Beyond T2 with three-electron density matrices: the pyrylium ion (C₅H₅O⁺) with C3–H3 at 1.3 Å, (6e, 6o)

The model geometry is planar C2v, with these bond lengths in Å: C1–C2, C1–C5 1.39; C2–C3, C4–C5 1.38; C3–O, C4–O 1.31; C1–H1 1.08; C2–H2, C5–H5 1.08; C3–H3, C4–H4 1.08. Angles: C5–C1–C2 119°, C3–C2–C1 118°, H2–C2–C1 122°, H3–C3–C2 124°. From there C3–H3 is set to 1.3 Å, the pieces moving rigidly. H is the Coulomb Hamiltonian of 6 electrons in the 6 natural orbitals of a ¹A′ CASSCF/6-31G solution, with 18 inner orbitals (16 a′, 2 a″) kept full. This finite model is defined by its integrals in double precision, and its lower bounds say nothing about the continuum.

Orbitals (Cs labels; main atomic weights):
1 (a′): σ(C2–C3); C2 2p 40%, C3 2p 24%, C3 2s 24%
2 (a′): σ(C3–H3); C3 2p 44%, H3 1s 40%
3 (a″): π(C2–C3); C2 2p 45%, C3 2p 39%
4 (a″): π*(C2–C3); C3 2p 53%, C2 2p 34%
5 (a′): σ*(C3–H3); H3 1s 57%, C3 2p 21%
6 (a′): σ*(C2–C3); C2 2p 29%, C3 2p 28%, C2 2s 20%

The determinant Φ with occupations |222000⟩ lies at −266.7004 hartree. E is H's lowest singlet eigenvalue, in millihartree (mEh) from there, and −E will be called the correlation energy. How much of the gap that the two-electron conditions leave do the four three-electron conditions close, and which of them matter?

Energy bounds are rounded outwards (lower ones down, upper ones up). The gaps and percentages that follow come from the printed numbers.

⟨H⟩ is linear in the one- and two-electron density matrices (the moments), so its minimum under conditions that every state obeys is a lower bound, here certified in interval arithmetic. The minimizing moments are called the optimum. With annihilators a, occupations n = a†a and their total N, ⟨B†B⟩ ≥ 0 for any linear combination B of monomials aa (D), a†a† (Q) or a†a (G). For aaa (T1) or a†aa (T2), the three-electron terms cancel in ⟨B†B + BB†⟩ ≥ 0. The moments are spin-invariant, and obey the sum rules ⟨X(N − 6)⟩ = ⟨XS_z⟩ = 0 for X = 1 or a†a.

Full CI (95 ¹A′ functions) gives a state Ψ with the leading weights |222000⟩ 0.947, |220200⟩ 0.018, |202020⟩ 0.015, |121101⟩ 0.0081, |022002⟩ 0.0031, |211110⟩ 0.0028. Ψ proves E ≤ −77.0726 and is numerically exact, so a lower bound's gap to that is its own slack. With two-electron moments alone:
conditions | E ≥ | gap | gap over −E | seconds
DQG | −83.23 | 6.1574 | 8.0% | 0.07
DQG+T1 | −78.209 | 1.1364 | 1.5% | 0.1
DQG+T1+T2 | −77.276 | 0.2034 | 0.26% | 0.5

T1 and T2 each ask only that a sum of two squares be positive. With three-electron moments as further unknowns, each square can be held positive alone: ⟨B†B⟩ ≥ 0 for B of type aaa (D3) and a†a†a† (Q3), which add up to T1, and a†aa (E3) and a†a†a (F3), which add up to T2. The sum rules, now also with X = a†a†aa, tie the 20 electron triples to the 15 pairs. The unknowns grow from 204 to 1,579, and the new conditions are matrices of these sizes, by spatial symmetry.
operators | a′ | a″
D3, Q3, spin 1/2 | 36 | 34
D3, Q3, spin 3/2 | 8 | 12
E3, F3, spin 1/2 | 112 | 104
E3, F3, spin 3/2 | 44 | 46

Each line below adds some of them to DQG+T1+T2. An eigenvalue is the least value of a condition's mean square over B with coefficients of norm 1, and the last column has those below −10⁻⁵ of the conditions left out, at the optimum found. That optimum is uncertified. Its three-electron moments do not enter ⟨H⟩ and need not be unique, so one violated inequality can sometimes be mended at no cost, even where the whole condition cannot.
added | E ≥ | gap over −E | share of the DQG+T1+T2 gap closed | seconds | eigenvalues
D3 and Q3 | −77.276 | 0.26% | 0% | 3.7 | E3 −0.0016, F3 −0.0018
E3 | −77.0913 | 0.024% | 91% | 4.6 | Q3 −0.00008, F3 −0.00015
F3 | −77.0959 | 0.030% | 89% | 4.6 | D3 −0.00016, E3 −0.00026
E3 and F3 | −77.0759 | 0.0043% | 98% | 5.6 | –
all four | −77.0757 | 0.0040% | 98% | 6.2 | –

With D3 and Q3, the optimum violates F3, for example on orbitals 2 [σ(C3–H3)], 3 [π(C2–C3)] and 5 [σ*(C3–H3)]. Take B₁ = a†₃↑a†₅↑a₂↓ and B₂ = a†₂↑a†₃↑a₅↓.
rounded mean of | Ψ | optimum
B₁†B₁ = n₂↓(1−n₃↑)(1−n₅↑) = n₂↓ − n₂↓n₃↑ − n₂↓n₅↑ + n₂↓n₃↑n₅↑ | 0.02346 | 0.02370
B₂†B₂ = (1−n₂↑)(1−n₃↑)n₅↓ | 0.00046 | 0.00028
B₁†B₂ = (1−n₃↑)a†₂↑a†₂↓a₅↓a₅↑ | −0.00314 | −0.00293
In the last column the cross term's size exceeds the Cauchy–Schwarz limit √(0.02370×0.00028) = 0.00258. For B = B₁ + 7B₂, ⟨B†B⟩ = 0.02370 + 49×0.00028 − 14×0.00293 = −0.00360, against 0.00204 in Ψ. T2 lets this pass, because the optimum's ⟨BB†⟩ is about 45, which makes up for it. Imposing this 2×2 block alone gains next to nothing.

The optima can be compared with Ψ. In this selection, n with no arrow counts both spins, and S is an orbital's spin.
rounded mean of | Ψ | all four | DQG+T1+T2 | DQG
n₁ | 1.981 | 1.981 | 1.981 | 1.978
n₂ | 1.962 | 1.962 | 1.962 | 1.960
n₃ | 1.948 | 1.948 | 1.948 | 1.941
n₄ | 0.053 | 0.053 | 0.053 | 0.060
n₅ | 0.037 | 0.037 | 0.037 | 0.040
n₆ | 0.019 | 0.019 | 0.019 | 0.021
a†₄↑a†₄↓a₃↓a₃↑ | −0.136 | −0.136 | −0.136 | −0.142
a†₅↑a†₅↓a₂↓a₂↑ | −0.123 | −0.123 | −0.123 | −0.132
a†₆↑a†₆↓a₁↓a₁↑ | −0.058 | −0.058 | −0.058 | −0.064
S₃·S₄ | −0.006 | −0.006 | −0.006 | −0.005
S₁·S₆ | −0.005 | −0.005 | −0.005 | −0.006

So −77.0757 ≤ E ≤ −77.0726. The three-electron conditions divide the gap by about 0.2034/0.0031 = 66, for 12 times the run time.